Pair binding on a seven-site cluster with 12 bonds in the repulsive Hubbard model, over a range of U

The seven sites have one orbital each, and the 12 bonds are 1–2–3–4–5, 1–3, 1–4, 1–5, 2–4, 2–5, 2–6, 2–7 and 3–5. The Hamiltonian is H = −t Σ hᵢⱼ + U Σ nᵢ↑nᵢ↓, where hᵢⱼ = Σσ (c†ᵢσ cⱼσ + h.c.) hops along a bond. Here t = 1, so energies are in units of t.

E(N) is the lowest energy of this finite model with N electrons, and Δ = E(8) + E(6) − 2E(7) is negative when a pair binds. What is its sign throughout 1 ≤ U ≤ 2?

Lower bounds are rounded down, intervals where Δ's sign is proved are rounded inwards, and those that contain a change of sign outwards. Percentages come from the printed intervals.

The one-electron levels are −4.105, −0.777, 0, 1 (three times) and 1.882, so seven free electrons leave an open shell, with one in the three orbitals at 1. Values on a grid prove nothing in between, but each E is a minimum of functions linear in U, and so is concave. It therefore lies above the chord through any two lower bounds, between their points, and below the straight line ⟨H(U)⟩ of any one trial state, whose slope is that state's number of doubly occupied sites. The lower bounds below come from verified Cholesky factorizations (the numbers of multiplets are 1225 for N = 6, 1225 for N = 7 and 1225 for N = 8; 1.9 s in all), and the lines from the lowest state at each point, rounded upwards.

U | E(6) ≥ | line above E(6) | E(7) ≥ | line above E(7) | E(8) ≥ | line above E(8)
1 | −8.0560 | −9.6884 + 1.6326U | −6.8511 | −8.6668 + 1.8158U | −5.6643 | −7.6353 + 1.9712U
1.5 | −7.2580 | −9.5977 + 1.5599U | −5.9672 | −8.548 + 1.7206U | −4.7083 | −7.4895 + 1.8542U
1.53 | −7.2113 | −9.5914 + 1.5557U | −5.9314 | −7.4814 + 1.0132U | −4.6528 | −7.4794 + 1.8475U
1.55 | −7.1802 | −9.5871 + 1.5529U | −5.9112 | −7.4746 + 1.0088U | −4.6159 | −7.4725 + 1.8431U
2 | −6.8012 | −8.3837 + 0.7914U | −5.4792 | −7.3042 + 0.9126U | −3.8085 | −7.3024 + 1.7471U

The lines above the mean of E(6) and E(8) from U = 1 and 1.5 meet at U ≈ 1.2467, at a height of −6.4154. The rival chord, under E(7), is at −6.4150 there and clears both ends too, so Δ < 0 on that whole interval. Between U = 2 and 1.55, the chord under the mean of E(6) and E(8) minus the line −7.3042 + 0.9126U above E(7) goes from 0.17415 to −0.00838, which gives Δ > 0 from 2 down to 1.571. The points were chosen one at a time, each near the middle of a long stretch that was still open. Using every interval's chords and the lines from its two ends, they decide this much:

point added | proved | share of the range left open
1 and 2 | Δ < 0 on (1, 1.02); Δ > 0 on (1.73, 2) | 71%
1.5 | Δ < 0 on (1, 1.52); Δ > 0 on (1.61, 2) | 9.0%
1.55 | Δ < 0 on (1, 1.5269); Δ > 0 on (1.5314, 2) | 0.45%
1.53 | Δ < 0 on (1, 1.53079); Δ > 0 on (1.53124, 2) | 0.045%

Δ changes sign somewhere in 1.53079 ≤ U ≤ 1.53124. Repulsion alone thus binds a pair here: at U = 1.5, two copies of the cluster gain at least 0.0316 (in units of t) by holding 6 and 8 electrons instead of 7 each.